Certifying the spin gap of the dianion of pentamethylenepropane in the Pariser–Parr–Pople model

The neutral parent is C₈H₁₀, with the SMILES [CH2]C(=C)C(=C)C([CH2])=C. Its eight carbons, numbered in that order, have one π orbital each, and the seven bonds are 1–2–3, 4–5, 6–7, 2–4, 4–6 and 6–8. The Hamiltonian is H = −t Σ hᵢⱼ + U Σ nᵢ↑nᵢ↓ + Σ Vᵢⱼ(nᵢ − 1)(nⱼ − 1), where hᵢⱼ = Σσ (c†ᵢσ cⱼσ + h.c.) hops along a bond. Here t = 2.4 eV and U = 11.26 eV. The geometry is idealized as flat, with bonds of 1.4 Å and 120° angles; 1–2–4–5 and 2–4–6–7 are trans. The last sum has each pair of atoms once. At r Å apart, Vᵢⱼ is Ohno's form U/√(1 + (Ur/14.4)²) rounded to 0.01 eV, which at the shortest distances gives 7.59 eV at 1.40 Å, 5.25 eV at 2.425 Å and 4.68 eV at 2.80 Å.

For 10 π electrons in this finite lattice model, E(S) is the lowest energy with total spin S. Which spin lies lowest, and by how much?

Bounds are rounded outwards (lower ones down, upper ones up). Gaps and percentages come from the rounded numbers.

The Hückel levels are ±5.126, ±3.394, ±1.589 and 0 (twice) eV, so 10 free electrons close a shell below a gap of 1.589 eV.

S | multiplets | free electrons | E(S) ≤ (numerical eigenvector)
0 | 1,176 | −20.22 | 8.932
1 | 1,512 | −18.63 | 10.476
2 | 420 | −15.24 | 13.154
3 | 28 | −8.52 | 18.842

The trial states suggest Δ = E(1) − E(0) ≈ 1.544 eV, but a positive lower bound on Δ needs a lower bound on E(1) above 8.932 eV. We minimize ⟨H⟩ over moments for which ⟨A†B⟩ is a positive semidefinite matrix, and verify the dual solution in interval arithmetic. The sector enters as ⟨A†Z⟩ = 0 for Z = Σnᵢ − 10 and the total Sᶻ − S and S⁺, which annihilate a multiplet's top state. Moments are averaged over the symmetry (1↔8, 2↔6, 3↔7). Rung 0 draws A and B from 1, cᵢσ, nᵢ, nᵢ↑nᵢ↓, cᵢ↑cᵢ↓ and the spins Sᵢ, and each later rung adds a family, all together with adjoints, spin-rotated images and i ↔ j.

rung | added | moments | seconds | E(0) ≥ | E(1) ≥ | Δ ≥ | Δ ≤
0 | – | 119 and 214 | 0.3 | 5.301 | 6.791 | −2.141 | 5.175
1 | nᵢ↓cᵢ↑ on the 8 atoms | 164 and 304 | 0.3 | 6.717 | 7.883 | −1.049 | 3.759
2 | c†c and cc on all 28 pairs (the D, Q and G conditions) | 731 and 1804 | 24 | 8.837 | 10.293 | 1.361 | 1.639
3 | Sᶻᵢcⱼ↑ + S⁻ᵢcⱼ↓ on the 7 bonds | 813 and 1968 | 26 | 8.838 | 10.293 | 1.361 | 1.638
4 | nᵢcⱼ↑ on the 7 bonds | 952 and 2255 | 34 | 8.848 | 10.312 | 1.380 | 1.628
5 | c†ⱼ↓cᵢ↑cᵢ↓ on the 7 bonds | 1139 and 2629 | 37 | 8.857 | 10.324 | 1.392 | 1.619
6 | Sᶻᵢcₖ↑ + S⁻ᵢcₖ↓ on the 9 pairs i, k two bonds apart | 1456 and 3324 | 51 | 8.867 | 10.335 | 1.403 | 1.609

Rung 2 is the first to prove Δ > 0, and the last bracket is 13% as wide as the expected gap. For the other spins, rung 0 without the condition on S⁺ gives E(S) ≥ 10.357 eV for all S ≥ 2. So the ground state is a singlet, and these bounds put every other spin at least 1.403 eV higher. Here the sectors are small enough for verified Cholesky factorizations of H − E. With the numerical eigenvectors they give 8.9311 ≤ E(0) ≤ 8.9312 eV and 10.4759 ≤ E(1) ≤ 10.4760 eV, so 1.5447 ≤ Δ ≤ 1.5449 eV. The differences of each rung's two lower bounds, 1.166, 1.456, 1.455, 1.464, 1.467 and 1.468 eV from rung 1 on, are only estimates. At rung 3, a rotation-invariant mixture with only ⟨S²⟩ ≥ 2 has 813 moments and gives E(1) ≥ 9.934 eV, a loss of 0.359 eV. Keeping Sᶻ = 1 but dropping the condition on S⁺ gives 10.284 eV, a loss of 0.009 eV.

Some uncertified moments at rung 6, beside the symmetry-averaged trial states', are:

moment | S = 0, optimum | S = 0, trial | S = 1, optimum | S = 1, trial
⟨Sᶻ₁⟩ | 0.000 | 0.000 | 0.194 | 0.201
⟨Sᶻ₂⟩ | 0.000 | 0.000 | 0.019 | 0.023
⟨Sᶻ₃⟩ | 0.000 | 0.000 | 0.154 | 0.148
⟨Sᶻ₄⟩ | 0.000 | 0.000 | 0.053 | 0.049
⟨Sᶻ₅⟩ | 0.000 | 0.000 | 0.213 | 0.209
⟨h₁₂⟩ | 1.335 | 1.348 | 1.073 | 1.067
⟨h₂₃⟩ | 1.218 | 1.221 | 1.147 | 1.157
⟨h₂₄⟩ | 0.647 | 0.636 | 0.857 | 0.857
⟨h₄₅⟩ | 1.623 | 1.640 | 1.192 | 1.222
electrons per orbital at −1.589 | 1.922 | 1.926 | 1.935 | 1.936
electrons per orbital at 0.000 | 1.926 | 1.932 | 1.492 | 1.498
electrons per orbital at 1.589 | 0.164 | 0.151 | 0.902 | 0.886
electrons per orbital at 3.394 | 0.070 | 0.066 | 0.179 | 0.186

For the plain Hubbard model on the same graph, in units of t, the first rungs give these lower bounds on Δ.

model | E(0) ≤ | E(1) ≤ | difference | rung 1 | rung 2 | rung 3 | rung 4
Hubbard, U = 1t | −5.337 | −4.880 | 0.457 | 0.363 | 0.448 | 0.449 | 0.450
Hubbard, U = 2t | −2.543 | −2.214 | 0.329 | 0.052 | 0.283 | 0.289 | 0.292
Hubbard, U = 4t | 2.435 | 2.640 | 0.205 | −0.425 | 0.051 | 0.076 | 0.093